Three-index conditions on a few orbitals: triplet HfC, (6e, 9o)

The bond length is set to 1.84 Å. H is the Coulomb Hamiltonian of 6 electrons in the 9 natural orbitals of a ³B₁ CASSCF/def2-TZVP (core potential on Hf) solution, with 6 inner orbitals (4 a₁, 1 b₁, 1 b₂) kept full. This finite model is defined by its integrals in double precision, and its lower bounds say nothing about the continuum.

Orbitals (C2v labels; main atomic weights; outer means beyond the valence shells):
1 (a₁): σ; C 2s 75%, Hf 5d 21%
2 (b₂): π; C 2p 59%, Hf 5d 39%
3 (a₁): σ; C 2p 71%, Hf 5d 15%
4 (b₁): π; C 2p 69%, Hf 5d 29%
5 (b₂): π*; Hf 5d 52%, C 2p 40%
6 (b₁): π*; Hf 5d 57%, C 2p 29%, non-valence 14%
7 (a₁): σ*; Hf 5d 41%, C 2p 22%, non-valence 18%
8 (a₁): outer C sσ
9 (a₂): outer C dδ

The determinant Φ with occupations |221100000⟩ and unpaired spins up lies at −85.1136 hartree. E is H's lowest triplet eigenvalue, in millihartree (mEh) from there, and −E will be called the correlation energy. On which orbitals must T1 and T2′ be imposed to mend the DQG lower bound?

Energy bounds are rounded outwards (lower ones down, upper ones up). The gaps and percentages that follow come from the printed numbers.

⟨H⟩ is linear in the one- and two-electron density matrices (the moments), so its minimum under conditions that every state obeys is a lower bound, here certified in interval arithmetic. The minimizing moments are called the optimum. With annihilators a, occupations n = a†a and their total N, ⟨B†B⟩ ≥ 0 for any linear combination B of monomials aa (D), a†a† (Q) or a†a (G). For aaa (T1) or a†aa (T2), the three-electron terms cancel in ⟨B†B + BB†⟩ ≥ 0. T2′ is ⟨B†B + CC†⟩ ≥ 0, where C is of type a†aa and B adds single annihilators to it. The moments are averaged over the triplet (Ψ's below, too), and obey the sum rules ⟨S²⟩ = 2 and ⟨X(N − 6)⟩ = 0 for X = 1 or a†a.

Full CI (858 ³B₁ functions) gives a state Ψ with the leading weights |221100000⟩ 0.923, |201120000⟩ 0.015, |211011000⟩ 0.011, |210110100⟩ 0.0071, |211110000⟩ 0.0068, |111110100⟩ 0.0029 and occupations 1.962, 1.928, 0.990, 0.983, 0.069, 0.027, 0.023, 0.011, 0.006. Another triplet lies only about 8.4 mEh higher, so an optimum may resemble a mixture of states more than Ψ. Ψ proves E ≤ −100.55 and is numerically exact, so a lower bound's gap to that is its own slack. DQG gives E ≥ −136.6 in 0.5 s, a gap of 36.05 mEh, or 36% of the correlation energy.

Restricted to k orbitals, T1 and T2′ are matrices with one row for each operator, or k(2k² − k + 1) spin-adapted rows. The DQG optimum, with (uncertified) occupations 1.937, 1.645, 1.014, 1.222, 0.074, 0.048, 0.034, 0.015, 0.011, violates them by over 10⁻⁵ on 10 of the 36 pairs, 57 of the 84 triples and 118 of the 126 quadruples of orbitals. An eigenvalue is the least value of a condition's mean square over B with coefficients of norm 1. Each line below adds the conditions on one of the most violated sets to DQG, or on all sets of a size at once, as separate matrices.
orbitals | rows | lowest eigenvalue | E ≥ | DQG gap closed
{4,6} | 14 | −0.013 | −136.4 | 0.6%
{2,5} | 14 | −0.010 | −136.4 | 0.6%
{1,4,6} | 48 | −0.015 | −136.3 | 0.8%
{2,4,6} | 48 | −0.014 | −136.4 | 0.6%
{4,6,9} | 48 | −0.014 | −136.3 | 0.8%
{1,3,4,6} | 116 | −0.018 | −135.4 | 3.3%
{1,4,6,7} | 116 | −0.016 | −136.2 | 1.1%
{1,2,4,6} | 116 | −0.015 | −136.1 | 1.4%
{1,4,6,9} | 116 | −0.015 | −136.2 | 1.1%
all pairs | 504 | – | −136.1 | 1.4%
all triples | 4032 | – | −134.6 | 5.5%

Now grow the best of those quadruples, 1, 3 [σ], 4 [π] and 6 [π*], by adding each time the orbital that exposes the lowest eigenvalue. The DQG optimum violates T1 on the set. For B = a₆↑a₄↓a₄↑ (braces are anticommutators), {B†, B} = n₄↑n₄↓n₆↑ + (1−n₄↑)(1−n₄↓)(1−n₆↑) = 1 − n₄↑ − n₄↓ − n₆↑ + n₄↑n₄↓ + n₄↑n₆↑ + n₄↓n₆↑ has the mean 0.013 in Ψ, but −0.013 in that optimum.
The DQG optimum violates T2′ on the set. For B = a†₁↓a₄↓a₄↑, {B†, B} = (1−n₁↓)n₄↑n₄↓ + n₁↓(1−n₄↑)(1−n₄↓) = n₁↓ − n₁↓n₄↑ − n₁↓n₄↓ + n₄↑n₄↓ has the mean 0.022 in Ψ, but −0.005 in that optimum. With 116 rows on {1,3,4,6} (0.4 s), E ≥ −135.4: 3.3% of the DQG gap is closed.

Adding orbital 2, 5, 7, 8 or 9 would expose an eigenvalue of −0.013, −0.0020, −0.010, −0.0054 or −0.0019, so 2 [π] is next. With 230 rows on {1,2,3,4,6} (0.5 s), E ≥ −134.9: 4.7% of the DQG gap is closed.

Adding orbital 5, 7, 8 or 9 would expose an eigenvalue of −0.019, −0.011, −0.0054 or −0.0060, so 5 [π*] is next. The previous optimum violates T1 on the enlarged set. For B = a₅↑a₂↓a₂↑, {B†, B} = n₂↑n₂↓n₅↑ + (1−n₂↑)(1−n₂↓)(1−n₅↑) = 1 − n₂↑ − n₂↓ − n₅↑ + n₂↑n₂↓ + n₂↑n₅↑ + n₂↓n₅↑ has the mean 0.003 in Ψ, but −0.004 in that optimum.
The previous optimum violates T2′ on the enlarged set. Take B₁ = a†₅↓a₂↑a₁↑, B₂ = a†₂↓a₅↑a₁↑, B₃ = a†₅↓a₅↑a₃↑ and B₄ = a†₁↓a₃↑a₁↑.
rounded mean of | Ψ | optimum
{B₁†, B₁} = n₁↑n₂↑(1−n₅↓) + (1−n₁↑)(1−n₂↑)n₅↓ = n₅↓ + n₁↑n₂↑ − n₁↑n₅↓ − n₂↑n₅↓ | 0.9358 | 0.8206
{B₂†, B₂} = n₁↑(1−n₂↓)n₅↑ + (1−n₁↑)n₂↓(1−n₅↑) | 0.0295 | 0.0274
{B₃†, B₃} = n₃↑n₅↑(1−n₅↓) + (1−n₃↑)(1−n₅↑)n₅↓ | 0.0153 | 0.0081
{B₄†, B₄} = n₁↑(1−n₁↓)n₃↑ + (1−n₁↑)n₁↓(1−n₃↑) | 0.0120 | 0.0033
{B₁†, B₂} = −[n₁↑ + (1−n₁↑)]a†₂↑a†₂↓a₅↓a₅↑ = −a†₂↑a†₂↓a₅↓a₅↑ | 0.1209 | 0.1146
{B₁†, B₃} = [(1−n₅↓) + n₅↓]a†₁↑a†₂↑a₅↑a₃↑ = a†₁↑a†₂↑a₅↑a₃↑ | −0.0121 | −0.0070
{B₁†, B₄} = [n₁↑ + (1−n₁↑)]a†₁↓a†₂↑a₅↓a₃↑ = a†₁↓a†₂↑a₅↓a₃↑ | 0.0089 | 0.0248
{B₂†, B₃} = [n₅↑ + (1−n₅↑)]a†₁↑a†₅↓a₃↑a₂↓ = a†₁↑a†₅↓a₃↑a₂↓ | −0.0051 | −0.0078
{B₂†, B₄} = −[n₁↑ + (1−n₁↑)]a†₁↓a†₅↑a₃↑a₂↓ = −a†₁↓a†₅↑a₃↑a₂↓ | 0.0013 | −0.0015
{B₃†, B₄} = −[n₃↑ + (1−n₃↑)]a†₁↓a†₅↑a₅↓a₁↑ = −a†₁↓a†₅↑a₅↓a₁↑ | −0.0008 | −0.0009
For B = B₁ − 5B₂ − 4B₃ − 7B₄, the last column gives ⟨B†B + BB†⟩ = 0.8206 + 25×0.0274 + 16×0.0081 + 49×0.0033 − 10×0.1146 + 8×0.0070 − 14×0.0248 − 40×0.0078 − 70×0.0015 − 56×0.0009 = −0.1077, against 1.1115 in Ψ. With 402 rows on {1,2,3,4,5,6} (0.7 s), E ≥ −132.0: 13% of the DQG gap is closed.

Adding orbital 7, 8 or 9 would expose an eigenvalue of −0.018, −0.0067 or −0.0079, so 7 [σ*] is next. The previous optimum violates T1 on the enlarged set. Take B₁ = a₆↑a₄↓a₃↑, B₂ = a₆↑a₄↑a₃↓ and B₃ = a₇↑a₄↓a₄↑.
rounded mean of | Ψ | optimum
{B₁†, B₁} = n₃↑n₄↓n₆↑ + (1−n₃↑)(1−n₄↓)(1−n₆↑) = 1 − n₃↑ − n₄↓ − n₆↑ + n₃↑n₄↓ + n₃↑n₆↑ + n₄↓n₆↑ | 0.1737 | 0.1288
{B₂†, B₂} = n₃↓n₄↑n₆↑ + (1−n₃↓)(1−n₄↑)(1−n₆↑) | 0.1714 | 0.1253
{B₃†, B₃} = n₄↑n₄↓n₇↑ + (1−n₄↑)(1−n₄↓)(1−n₇↑) | 0.0191 | 0.0140
{B₁†, B₂} = [n₆↑ + (1−n₆↑)]a†₃↑a†₄↓a₄↑a₃↓ = a†₃↑a†₄↓a₄↑a₃↓ | 0.1580 | 0.1252
{B₁†, B₃} = [n₄↓ + (1−n₄↓)]a†₃↑a†₆↑a₇↑a₄↑ = a†₃↑a†₆↑a₇↑a₄↑ | −0.0045 | −0.0085
{B₂†, B₃} = −[n₄↑ + (1−n₄↑)]a†₃↓a†₆↑a₇↑a₄↓ = −a†₃↓a†₆↑a₇↑a₄↓ | 0.0027 | 0.0029
For B = B₁ − B₂ + B₃, the last column gives ⟨B†B + BB†⟩ = 0.1288 + 0.1253 + 0.0140 − 2×0.1252 − 2×0.0085 − 2×0.0029 = −0.0051, against 0.0338 in Ψ.
The previous optimum violates T2′ on the enlarged set. Take B₁ = a†₇↓a₃↑a₁↑, B₂ = a†₃↓a₃↑a₁↑, B₃ = a†₁↓a₇↑a₁↑ and B₄ = a†₁↓a₃↑a₁↑.
rounded mean of | Ψ | optimum
{B₁†, B₁} = n₁↑n₃↑(1−n₇↓) + (1−n₁↑)(1−n₃↑)n₇↓ = n₇↓ + n₁↑n₃↑ − n₁↑n₇↓ − n₃↑n₇↓ | 0.48530 | 0.49025
{B₂†, B₂} = n₁↑n₃↑(1−n₃↓) + (1−n₁↑)(1−n₃↑)n₃↓ | 0.48858 | 0.48645
{B₃†, B₃} = n₁↑(1−n₁↓)n₇↑ + (1−n₁↑)n₁↓(1−n₇↑) | 0.01186 | 0.00550
{B₄†, B₄} = n₁↑(1−n₁↓)n₃↑ + (1−n₁↑)n₁↓(1−n₃↑) | 0.01203 | 0.00496
{B₁†, B₂} = −[n₁↑n₃↑ − (1−n₁↑)(1−n₃↑)]a†₃↓a₇↓ = (1 − n₁↑ − n₃↑)a†₃↓a₇↓ | 0.00174 | 0.00832
{B₁†, B₃} = [n₁↑ + (1−n₁↑)]a†₁↓a†₃↑a₇↓a₇↑ = a†₁↓a†₃↑a₇↓a₇↑ | 0.01080 | 0.01847
{B₁†, B₄} = −[n₁↑n₃↑ − (1−n₁↑)(1−n₃↑)]a†₁↓a₇↓ = (1 − n₁↑ − n₃↑)a†₁↓a₇↓ | −0.00745 | −0.01563
{B₂†, B₃} = −[n₁↑ + (1−n₁↑)]a†₁↓a†₃↑a₇↑a₃↓ = −a†₁↓a†₃↑a₇↑a₃↓ | −0.01644 | −0.02909
{B₂†, B₄} = −[n₁↑n₃↑ − (1−n₁↑)(1−n₃↑)]a†₁↓a₃↓ = (1 − n₁↑ − n₃↑)a†₁↓a₃↓ | 0.00003 | 0.01057
{B₃†, B₄} = [n₁↑(1−n₁↓) − (1−n₁↑)n₁↓]a†₇↑a₃↑ = (n₁↑ − n₁↓)a†₇↑a₃↑ | 0.00200 | 0.00280
For B = B₁ − B₂ − 12B₃ + 10B₄, the last column gives ⟨B†B + BB†⟩ = 0.49025 + 0.48645 + 144×0.00550 + 100×0.00496 − 2×0.00832 − 24×0.01847 − 20×0.01563 − 24×0.02909 − 20×0.01057 − 240×0.00280 = −0.08938, against 2.59788 in Ψ. With 644 rows on {1,2,3,4,5,6,7} (1.5 s), E ≥ −123.7: 36% of the DQG gap is closed.

Adding orbital 8 or 9 would expose an eigenvalue of −0.011 or −0.011, so 9 [outer C dδ] is next. With 968 rows on {1,2,3,4,5,6,7,9} (3.0 s), E ≥ −115.16: 59% of the DQG gap is closed.

Orbital 8 [outer C sσ] comes last. With 1,386 rows on {1,2,3,4,5,6,7,8,9} (6.7 s), E ≥ −102.83: 94% of the DQG gap is closed, and 2.28 mEh (2.3% of the correlation energy) is left.

So 8 of the 9 orbitals, with 70% of the rows, bring 63% of what all 9 gain.